Ground state of 15 particles with the logarithmic repulsion −ln r on a prolate spheroid

15 identical classical particles lie on the spheroid ρ² + (z/1.5)² = 1 (ρ is the distance from the z axis). Each of the 105 pairs adds v = −ln r, with r the straight-line distance. Enclose the lowest energy E₀ over all configurations.

Bounds are rounded outwards (lower ones down, upper ones up). Gaps come from the printed bounds.

The tangent in r² at r = 2.2 gives v ≥ −0.28846 − 0.10331r² (rounded outwards). All points lie in a ball of squared radius 2.25, so Σ_pairs r² ≤ 506.25, and E₀ ≥ −82.6. A regular 15-gon at ρ = 1 has the distances 0.416, 0.813, 1.176, 1.486, 1.732, 1.902, 1.989. Unrounded, they give v = 0.877, 0.206, −0.162, −0.396, −0.549, −0.643, −0.688, so E₀ ≤ −20.3.

The best of 600 numerical descents (point group C2), with its particles grouped by place on the meridian, and with distances and energies from the unrounded positions:
particles | ρ | z | azimuths φ (°) | nearest r
1 | 0.231 | 1.459 | 0 | 0.677
1 | 0.454 | 1.337 | 152 | 0.677
1 | 0.592 | 1.209 | 261 | 0.715
1 | 0.738 | 1.012 | 65 | 0.809
1 | 0.859 | 0.767 | 340 | 0.948
1 | 0.918 | 0.593 | 197 | 1.007
1 | 0.989 | 0.218 | 125 | 1.18
1 | 1 | 0 | 266 | 1.24
1 | 0.989 | −0.218 | 47 | 1.18
1 | 0.918 | −0.593 | 335 | 1.007
1 | 0.859 | −0.767 | 192 | 0.948
1 | 0.738 | −1.012 | 107 | 0.809
1 | 0.592 | −1.209 | 271 | 0.715
1 | 0.454 | −1.337 | 20 | 0.677
1 | 0.231 | −1.459 | 172 | 0.677
Pairs between rows add −50.18398. The total, verified and rounded up, gives E₀ ≤ −50.183.

Let K(x, x′) = Σ_m K_m(s, s′) cos m(φ − φ′), s being the place on the meridian. If each K_m is a positive semidefinite form in a few functions of s, then Σ_ij K, with i = j included, is a sum of squares. Subtracting it and sharing the one-body terms among the pairs gives E₀ ≥ 105 min [v − 2K(x, x′) + W(x) + W(x′)] with W = −K(x, x)/14. With functions adapted to the trial configuration above, a semidefinite program picks K at sampled positions, and the minimum is then bounded rigorously on small cells that cover all positions. Its dual, the relaxed optimum, is a pair distribution that no configuration need have. The table gives its (uncertified) particle count and mean z in zones cut midway between the rows above, omitting zones with under 0.01 and merging neighbours whose means nearly coincide. Gaps are relative to 15a|v′(a)| = 15.0, with a = 0.809 the median nearest distance.
functions for m = 0, 1, … | relaxed optimum | lower bound | gap | seconds
4 2 1 | 3.59 at 1.5, 0.01 at 1.35, 0.01 at 1.18, 0.01 at 0.94, 0.02 at 0.73, 3.78 at 0.55, 0.06 at 0.34, 0.03 at ≈0, 0.09 at −0.35, 3.75 at −0.55, 0.03 at −0.72, 0.01 at −0.94, 0.01 at −1.17, 0.01 at −1.35, 3.59 at −1.5 | −55.79 | 37% | 5.6
6 4 2 | 2.12 at 1.5, 0.19 at 1.29, 1.93 at 0.97, 0.65 at 0.82, 1.87 at 0.53, 0.15 at 0.3, 1.17 at 0.01, 0.16 at −0.25, 1.87 at −0.54, 2.58 at −0.93, 0.2 at −1.27, 2.11 at −1.49 | −51.45 | 8.4% | 6.4
8 6 4 3 2 | 1.36 at 1.49, 0.17 at 1.35, 3.38 at 1.06, 0.31 at 0.78, 0.58 at 0.6, 0.6 at 0.22, 2.14 at 0.01, 0.64 at −0.21, 0.56 at −0.61, 0.33 at −0.77, 3.39 at −1.06, 0.17 at −1.35, 1.37 at −1.49 | −50.418 | 1.6% | 8.7
11 8 7 6 5 3 2 | 1.07 at 1.48, 0.73 at 1.32, 1.12 at 1.19, 1.46 at 1.01, 0.78 at 0.79, 0.73 at 0.55, 0.36 at 0.28, 2.47 at ≈0, 0.35 at −0.27, 0.75 at −0.55, 0.85 at −0.8, 1.37 at −1.01, 1.1 at −1.18, 0.77 at −1.31, 1.09 at −1.47 | −50.243 | 0.40% | 9.8
13 12 11 10 8 7 6 4 3 1 | 1.18 at 1.45, 0.59 at 1.34, 1.29 at 1.18, 1.03 at 1.04, 0.99 at 0.77, 0.93 at 0.59, 0.63 at 0.21, 1.78 at ≈0, 0.57 at −0.21, 0.89 at −0.59, 0.99 at −0.76, 1.02 at −1.03, 1.35 at −1.17, 0.62 at −1.35, 1.14 at −1.45 | −50.221 | 0.25% | 17

Of the best kernel's gap of 0.038 (with shares from unrounded values), 38% is the trial's Σ_ij K, led by m = 1 (15%), m = 2 (10%) and m = 4 (7%). Passing from sampled positions to whole cells loses 33%, and the rest is pairs above the minimum.

The number n of particles with |z| < 1.5 cos(15π/32) ≈ 0.147 is 1 in the trial and 2.08 in the best kernel's relaxed optimum. Adding up the table's zones by their means would give 1.78, but the cut runs through a zone. Once n is fixed, pairs with two, one or no particles there can have separate minima. For n = 1 a new kernel gives 14 × (−0.478248) + 91 × (−0.478285) ≥ −50.220. One more kernel is made for n = 0 and one for n = 2 to 15 together (39 s in all), and each n takes the best bound from any kernel, the earlier ones included:
n | E, at least
0 to 1 | −50.220
2 to 3 | −50.219
4 | −50.218
5 to 6 | −50.217
7 | −50.216
8 | −50.215
9 to 10 | −50.214
11 | −50.213
12 to 13 | −50.212
14 | −50.211
15 | −50.210
No value of n is ruled out. In all, −50.220 ≤ E₀ ≤ −50.183, a gap of 0.25% against the tangent's 216%.